Weighted clusters for the spin-1/2 XY model on the stacked square-kagome lattice, J = (1, 1, 1, 1), Δ = 0

Spins 1/2 sit on the infinite stacked square-kagome lattice (identical layers directly above each other). Its 3D cell has six sites (A1, A2, B1 to B4), and B2(0,1,0) is B2 shifted by (0,1,0) cells. Each cell's 18 bonds form four symmetry classes:
class 1, J₁ = 1: A1–B1, A1–B2(0,1,0), A1–B3, A1–B4(0,1,0), A2–B1(−1,0,0), A2–B2(−1,0,0), A2–B3, A2–B4 (in a layer, making sheets)
class 2, J₂ = 1: B1–B2, B1–B3, B2–B4, B3–B4 (in a layer, making squares)
class 3, J₃ = 1: A1–A1(0,0,1), A2–A2(0,0,1) (between layers, making chains)
class 4, J₄ = 1: B1–B1(0,0,1), B2–B2(0,0,1), B3–B3(0,0,1), B4–B4(0,0,1) (between layers, making chains)
H = Σ J (SˣᵢSˣⱼ + SʸᵢSʸⱼ + Δ SᶻᵢSᶻⱼ) counts each bond once, with Δ = 0 and ħ = 1. Bound the ground-state energy per site, e.

Bounds are rounded outwards (lower ones down, upper ones up). Unless stated otherwise, gaps and percentages come from the printed numbers.

Let t₁, t₂, t₃, t₄ be the means of ⟨SˣSˣ + SʸSʸ⟩ over each class and z₁, z₂, z₃, z₄ those of ⟨SᶻSᶻ⟩ over each class. Then e = (4/3)t₁ + (2/3)t₂ + (1/3)t₃ + (2/3)t₄. One bond splits by its total Sᶻ, with levels −0.5, 0.5, 0. Term by term, e ≥ −3 × 0.5 = −1.5000.

Any state bounds e from above. These repeat a unit along the given cell vectors, perhaps with commuting or disjoint gates on top, so that interval arithmetic can evaluate them on the infinite lattice.
optimized unit | repeated by | e ≤
twelve unentangled spins | (1,0,0) (0,1,0) (0,0,2) | −0.5 + 10⁻⁶
twelve spins with 36 commuting gates exp(−iθSᶻSᶻ), one a bond, in local axes | (1,0,0) (0,1,0) (0,0,2) | −0.5293
one 14-site and one 10-site cluster | (1,1,0) (1,−1,0) (0,0,2) | −0.5189
one 12-site cluster joined by three 4-site gates | (1,0,0) (0,1,0) (0,0,2) | −0.5317

For Anderson's cluster bound, spread one cell's total couplings, 8 for t₁, 4 for t₂, 2 for t₃, 4 for t₄, 0 for z₁, 0 for z₂, 0 for z₃ and 0 for z₄, over the matching terms in a cluster, to make an operator W. Averaged over its symmetry copies, ⟨W⟩ = 6e in the ground state, so e ≥ λ/6 for its lowest eigenvalue λ. The weights can be tuned, and other terms added with weights that cancel over equivalent places, since neither changes that average. These are five of 34 clusters tried with tuned weights, each the best trade-off of bound and simplicity in its size range, except IV, picked as a weaker contrast:
I, A1 with four of its six neighbours and two further sites: A1, B1, B3, A1(0,0,1), A1(0,0,−1), B1(0,0,1), B1(0,0,−1)
II, a class-1 bond with seven of its nine neighbours: A1, B1, B3, B2, A2(1,0,0), A1(0,0,1), A1(0,0,−1), B1(0,0,1), B1(0,0,−1)
III, a class-1 bond with eight of its nine neighbours and two further sites: A1, B1, B3, B2, A2(1,0,0), B2(0,1,0), A1(0,0,1), A1(0,0,−1), B1(0,0,1), B1(0,0,−1), B3(0,0,1), B3(0,0,−1)
IV, a square with eight of its 14 neighbours: B1, B2, B2(0,0,1), B1(0,0,1), B3, B4, B3(0,0,1), B4(0,0,1), A1, A1(0,−1,0), A1(0,0,1), A1(0,−1,1)
V, a class-1 bond with its nine neighbours and three further sites: A1, B1, B3, B2, A2(1,0,0), B2(0,1,0), A1(0,0,1), A1(0,0,−1), B1(0,0,1), B1(0,0,−1), B4(0,1,0), B4, B3(0,0,1), B3(0,0,−1)

The table has certified lower bounds on e, with the number of free weights in brackets. The gap is from a row's best bound to the best trial state's energy, relative to that energy's magnitude, 0.5317.
cluster | sites | bonds by class | equal weights | tuned weights | added pair terms | added four-site terms | gap | seconds
I | 7 | 4+1+2+2 | −0.7755 | −0.6089 (4) | −0.6068 (8) | −0.6033 (23) | 13% | 0.3
II | 9 | 6+2+2+2 | −0.6852 | −0.5892 (10) | −0.5866 (20) | not run | 10% | 0.5
III | 12 | 9+4+2+4 | −0.6376 | −0.5817 (18) | −0.5773 (40) | not run | 8.6% | 4
IV | 12 | 8+8+2+4 | −0.7390 | −0.6987 (2) | −0.6954 (4) | not run | 31% | 2
V | 14 | 10+7+2+4 | −0.6512 | −0.5771 (26) | −0.5729 (74) | not run | 7.7% | 41
On V, tuned weights close 62% of the gap from −0.6512 and added pair terms 3.5%. The 9 sites of II beat the 12 of IV by 0.1088.

Number the sites of II from 1 to 9. Each row's terms share its weight evenly.
for | terms | equal weight | mean in a ground state of that W | tuned weight
t₁ | 1–2 | 4/3 | −0.232 | 2.82
t₁ | 1–3 | 4/3 | 0.115 | 2.39
t₁ | 2–5 | 4/3 | 0.118 | 1.46
t₁ | 4–5 | 4/3 | −0.466 | 1.27
t₁ | 6–8, 7–9 | 8/3 | −0.341 | 0.06
t₂ | 2–3 | 2 | −0.258 | 2.5
t₂ | 2–4 | 2 | −0.134 | 1.5
t₃ | 1–6, 1–7 | 2 | −0.322 | 2
t₄ | 2–8, 2–9 | 4 | −0.288 | 4
z₁ | 1–2 | 0 | −0.046 | 0.3
z₁ | 1–3 | 0 | 0.023 | −0.5
z₁ | 2–5 | 0 | 0.014 | 0.5
z₁ | 4–5 | 0 | −0.221 | −0.52
z₁ | 6–8, 7–9 | 0 | −0.111 | 0.22
z₂ | 2–3 | 0 | −0.070 | −0.21
z₂ | 2–4 | 0 | −0.024 | 0.21
z₃ | 1–6, 1–7 | 0 | −0.102 | 0
z₄ | 2–8, 2–9 | 0 | −0.068 | 0
Equal weights let t₁ be −0.466 on 4–5 but 0.118 on the equivalent 2–5. Tuning gives these two terms the weights 1.3 and 1.5, and both means become −0.146 in a mixture of the tuned W's lowest states. For total Sᶻ = 1/2, 3/2, 5/2, 7/2, 9/2, W's lowest levels are −3.5350, −3.4955, −3.2795, −2.5133, 0.0000. With these rounded weights, interval Cholesky factorization proves W ≥ −3.5350, so e ≥ −0.5892.

That optimum still tells apart operators that the lattice makes equivalent. Added terms equalize the sets (a), (b) and (c) in turn, each the best of up to four tried, using seven of the ten further free weights.
set | added terms | mean just before its turn | weight
(a) | Sᶻ₁Sᶻ₈, Sᶻ₁Sᶻ₉ | −0.002 | 0.05
(a) | Sᶻ₂Sᶻ₆, Sᶻ₂Sᶻ₇ | 0.005 | 0.5
(a) | Sᶻ₃Sᶻ₆, Sᶻ₃Sᶻ₇ | −0.019 | −0.3
(a) | Sᶻ₅Sᶻ₈, Sᶻ₅Sᶻ₉ | −0.040 | −0.25
(b) | SˣSˣ + SʸSʸ on 1–8, 1–9 | 0.102 | 0.35
(b) | SˣSˣ + SʸSʸ on 2–6, 2–7 | 0.108 | 0.03
(b) | SˣSˣ + SʸSʸ on 3–6, 3–7 | 0.092 | −0.6
(b) | SˣSˣ + SʸSʸ on 5–8, 5–9 | 0.092 | 0.22
(c) | SˣSˣ + SʸSʸ on 3–8, 3–9 | 0.160 | −0.25
(c) | SˣSˣ + SʸSʸ on 4–8, 4–9 | 0.175 | 0.25
The 18 earlier weights are now 2.42, 1.87, 1.76, 1.27, 0.68, 2.2, 1.8, 2, 4, 0.55, −0.26, 0.32, −0.53, −0.08, 0.05, −0.05, 0, 0. With this rounding, W ≥ −3.5232, so e ≥ −0.5872, a gain of 0.002. With unrounded weights, the three steps bring 66%, 20% and 14% of the gain. The table's −0.5866 comes from a separate certificate, with all 20 free weights tuned to seven decimals.

The best lower bound is the table's entry for V with added pair terms, whose certificate isn't printed. So −0.5729 ≤ e ≤ −0.5317, which is 0.0317 to 0.0729 below the unentangled state's −0.5.
uncertified mean | optimum of cluster V | best trial state | difference × coefficient in e
t₁ | −0.1286 | −0.1206 | 0.0107
t₂ | −0.1371 | −0.1365 | 0.0004
t₃ | −0.3100 | −0.2812 | 0.0096
t₄ | −0.3100 | −0.2794 | 0.0204
z₁ | −0.0258 | −0.0143 | 0.0000
z₂ | −0.0279 | −0.0210 | 0.0000
z₃ | −0.0738 | −0.0441 | 0.0000
z₄ | −0.0744 | −0.0440 | 0.0000
The last column adds up to 0.0411, which differs from cluster V's gap of 0.0412 owing to rounding.

Retuning cluster III, without added terms, at other values of Δ gives these bounds, beside some of its uncertified means:
Δ | e ≥ | z₁ | z₂ | z₃ | z₄
−0.6 | −0.5174 | 0.01 | 0.002 | −0.06 | −0.06
−0.4 | −0.5334 | −0.01 | −0.01 | −0.07 | −0.07
−0.2 | −0.5553 | −0.03 | −0.02 | −0.07 | −0.07
0.2 | −0.6133 | −0.05 | −0.03 | −0.10 | −0.08
0.4 | −0.6494 | −0.05 | −0.03 | −0.11 | −0.09
0.8 | −0.7353 | −0.07 | −0.04 | −0.13 | −0.12
Used as a trial state at another Δ, the original ground state has energy e + ((4/3)z₁ + (2/3)z₂ + (1/3)z₃ + (2/3)z₄)(Δ), which can't be below that row's bound. Since e ≤ −0.5317, Δ = 0.8 gives (4/3)z₁ + (2/3)z₂ + (1/3)z₃ + (2/3)z₄ ≥ (−0.7353 + 0.5317)/0.8 ≥ −0.255 and Δ = −0.6 gives (4/3)z₁ + (2/3)z₂ + (1/3)z₃ + (2/3)z₄ ≤ (−0.5174 + 0.5317)/(−0.6) ≤ −0.023.